Three quarks of masses 1, 3 and 5 with a Coulomb strength of 0.4

In the 3D continuum (ħ = 1), with no exchange symmetry imposed, H = p₁²/2 + p₂²/6 + p₃²/10 + Σ (rᵢⱼ − 0.4/rᵢⱼ). Bound the lowest energy E at zero total momentum.

Final and intermediate bounds are rounded outwards (lower ones down, upper ones up), with their coefficients rounded in the safe direction. Gaps come from the printed numbers.

1. Sharing the kinetic energy. Each of these momenta is conjugate to its pair's separation, and is squared using p₁ + p₂ + p₃ = 0:
k₁₂ = 0.7p₁ − 0.3p₂, k₁₂² = 0.7p₁² + 0.3p₂² − 0.21p₃²
k₁₃ = 3p₁/4 − p₃/4, k₁₃² = 3p₁²/4 − 3p₂²/16 + p₃²/4
k₂₃ = 0.6p₂ − 0.4p₃, k₂₃² = −0.24p₁² + 0.6p₂² + 0.4p₃²
The kinetic energy is at least 0.377k₁₂² + 0.381k₁₃² + 0.208k₂₃², term by term:
p₁²: 0.7·0.377 + (3/4)·0.381 − 0.24·0.208 ≤ 1/2
p₂²: 0.3·0.377 − (3/16)·0.381 + 0.6·0.208 ≤ 1/6
p₃²: −0.21·0.377 + (1/4)·0.381 + 0.4·0.208 ≤ 0.1

2. The pairs. H is at least the sum of three pair Hamiltonians, each its ak² plus its potential. If φu > 0 and Q = r(h − ε)(φu)/φ ≥ 0, then h ≥ ε, by Barta's inequality. The polynomial u is the series solution of Q = 0, cut off and rounded down.
As 0.377 ≥ 1/2.66, pair 12 is at least h/2.66, with h = −∇² − 1.064/r + 2.66r.
ε = 3.05, φ = exp(−2.9r): Q = −ru″ − (2 − 5.8r)u′ + (4.736 − 11.46r + 2.66r²)u.
Then u = 1 + 2.368r + 2.248r² + 1.020r³ gives Q ≥ 0.001248r + 0.006048r² + 3.1155r³ − 5.7096r⁴ + 2.7132r⁵ ≥ 0, as 5.7096² ≤ 4·3.1155·2.7132.
As 0.381 ≥ 1/2.63, pair 13 is at least h/2.63, with h = −∇² − 1.052/r + 2.63r.
ε = 3.03, φ = exp(−2.8r): Q = −ru″ − (2 − 5.6r)u′ + (4.548 − 10.87r + 2.63r²)u.
Then u = 1 + 2.274r + 2.034r² + 0.8285r³ gives Q ≥ 0.002552r + 0.001052r² + 1.5578r³ − 3.6564r⁴ + 2.1789r⁵ ≥ 0, as 3.6564² ≤ 4·1.5578·2.1789.
As 0.208 ≥ 1/4.81, pair 23 is at least h/4.81, with h = −∇² − 1.924/r + 4.81r.
ε = 3.45, φ = exp(−3.7r): Q = −ru″ − (2 − 7.4r)u′ + (5.476 − 17.14r + 4.81r²)u.
Then u = 1 + 2.73r + 3.00r² + 1.57r³ gives Q ≥ 0.016 + 0.01148r + 0.0058r² + 5.162r³ − 12.48r⁴ + 7.551r⁵ ≥ 0, as 12.48² ≤ 4·5.162·7.551.
So E ≥ 3.05/2.66 + 3.03/2.63 + 3.45/4.81 ≥ 3.015.

3. A Gaussian. Take ψ = exp(−(3r₁₂² + 4r₁₃² + 9r₂₃²)/2), and read its coefficients as conductances, with Laplacian
L = [7, −3, −4; −3, 12, −9; −4, −9, 13].
With node 3 grounded, its inverse is [12, 3; 3, 7]/75.
The resistances Rᵢⱼ are 13 (12), 12 (13) and 7 (23), over 75. Each component of rᵢⱼ has the variance Rᵢⱼ/2, so ⟨r⟩ = 2√(R/π) and ⟨1/r⟩ = 2/√(πR), while ⟨pᵢ²⟩ = 3Lᵢᵢ/2. The kinetic energy is (3/4)(7 + 12/3 + 13/5) = 10.2, Σ⟨1/r⟩ = 2√(75/π)·(1/√13 + 1/√12 + 1/√7) ≥ 9.2247, and Σ⟨r⟩ = 2(√13 + √12 + √7)/√(75π) ≤ 1.2659.

4. The upper bound. Stretching that state by t gives ⟨H⟩ ≤ 10.2/t² + 1.2659t − 3.6898/t. At t = 2.14, E ≤ 3.213.

Result: 3.015 ≤ E ≤ 3.213. The gap is 8.9% of the trial state's kinetic energy, 10.2/2.14² ≈ 2.23. Exact pair levels, which guided each ε, would give 3.110, and a basis of Gaussians gives 3.145 (both uncertified).

Second case. With no exchange symmetry imposed, H = p₁²/2 + p₂²/6 + p₃²/10 + Σ (rᵢⱼ − 1/rᵢⱼ).

1. Sharing the kinetic energy.
k₁₂ = 0.73p₁ − 0.27p₂, k₁₂² = 0.73p₁² + 0.27p₂² − 0.1971p₃²
k₁₃ = 0.8p₁ − p₃/5, k₁₃² = 0.8p₁² − 0.16p₂² + p₃²/5
k₂₃ = 0.55p₂ − 0.45p₃, k₂₃² = −0.2475p₁² + 0.55p₂² + 0.45p₃²
The kinetic energy is at least 0.369k₁₂² + 0.357k₁₃² + 0.225k₂₃², term by term:
p₁²: 0.73·0.369 + 0.8·0.357 − 0.2475·0.225 ≤ 1/2
p₂²: 0.27·0.369 − 0.16·0.357 + 0.55·0.225 ≤ 1/6
p₃²: −0.1971·0.369 + 0.2·0.357 + 0.45·0.225 ≤ 0.1

2. The pairs.
As 0.369 ≥ 1/2.72, pair 12 is at least h/2.72, with h = −∇² − 2.72/r + 2.72r.
ε = 0.39, φ = exp(−3r): Q = −ru″ − (2 − 6r)u′ + (3.28 − 9.39r + 2.72r²)u.
Then u = 1 + 1.64r + 0.971r² gives Q ≥ 0.0032r + 2.157r² − 4.657r³ + 2.641r⁴ ≥ 0, as 4.657² ≤ 4·2.157·2.641.
As 0.357 ≥ 1/2.81, pair 13 is at least h/2.81, with h = −∇² − 2.81/r + 2.81r.
ε = 0.31, φ = exp(−3r): Q = −ru″ − (2 − 6r)u′ + (3.19 − 9.31r + 2.81r²)u.
Then u = 1 + 1.595r + 0.8913r² gives Q ≥ 0.00025r + 1.4993r² − 3.8161r³ + 2.5045r⁴ ≥ 0, as 3.8161² ≤ 4·1.4993·2.5045.
As 0.225 ≥ 1/4.45, pair 23 is at least h/4.45, with h = −∇² − 4.45/r + 4.45r.
ε = −2.41, φ = exp(−3.9r): Q = −ru″ − (2 − 7.8r)u′ + (3.35 − 12.8r + 4.45r²)u.
Then u = 1 + 1.67r + 0.970r² gives Q ≥ 0.01 + 0.0005r + 1.455r² − 4.985r³ + 4.316r⁴ ≥ 0, as 4.985² ≤ 4·1.455·4.316.
So E ≥ 0.39/2.72 + 0.31/2.81 − 2.41/4.45 ≥ −0.288.

3. A Gaussian. Take ψ = exp(−(3r₁₂² + 4r₁₃² + 10r₂₃²)/2), and read its coefficients as conductances, with Laplacian
L = [7, −3, −4; −3, 13, −10; −4, −10, 14].
With node 3 grounded, its inverse is [13, 3; 3, 7]/82.
The resistances Rᵢⱼ are 14 (12), 13 (13) and 7 (23), over 82. The kinetic energy is (3/4)(7 + 13/3 + 14/5) = 10.6, Σ⟨1/r⟩ = 2√(82/π)·(1/√14 + 1/√13 + 1/√7) ≥ 9.4267, and Σ⟨r⟩ = 2(√14 + √13 + √7)/√(82π) ≤ 1.2453.

4. The upper bound. Stretching that state by t gives ⟨H⟩ ≤ 10.6/t² + 1.2453t − 9.4267/t. At t = 1.65, E ≤ 0.236.

Result: −0.288 ≤ E ≤ 0.236. The gap is 13.5% of the trial state's kinetic energy, 10.6/1.65² ≈ 3.89. Exact pair levels would give −0.183, and a basis of Gaussians gives −0.059 (both uncertified).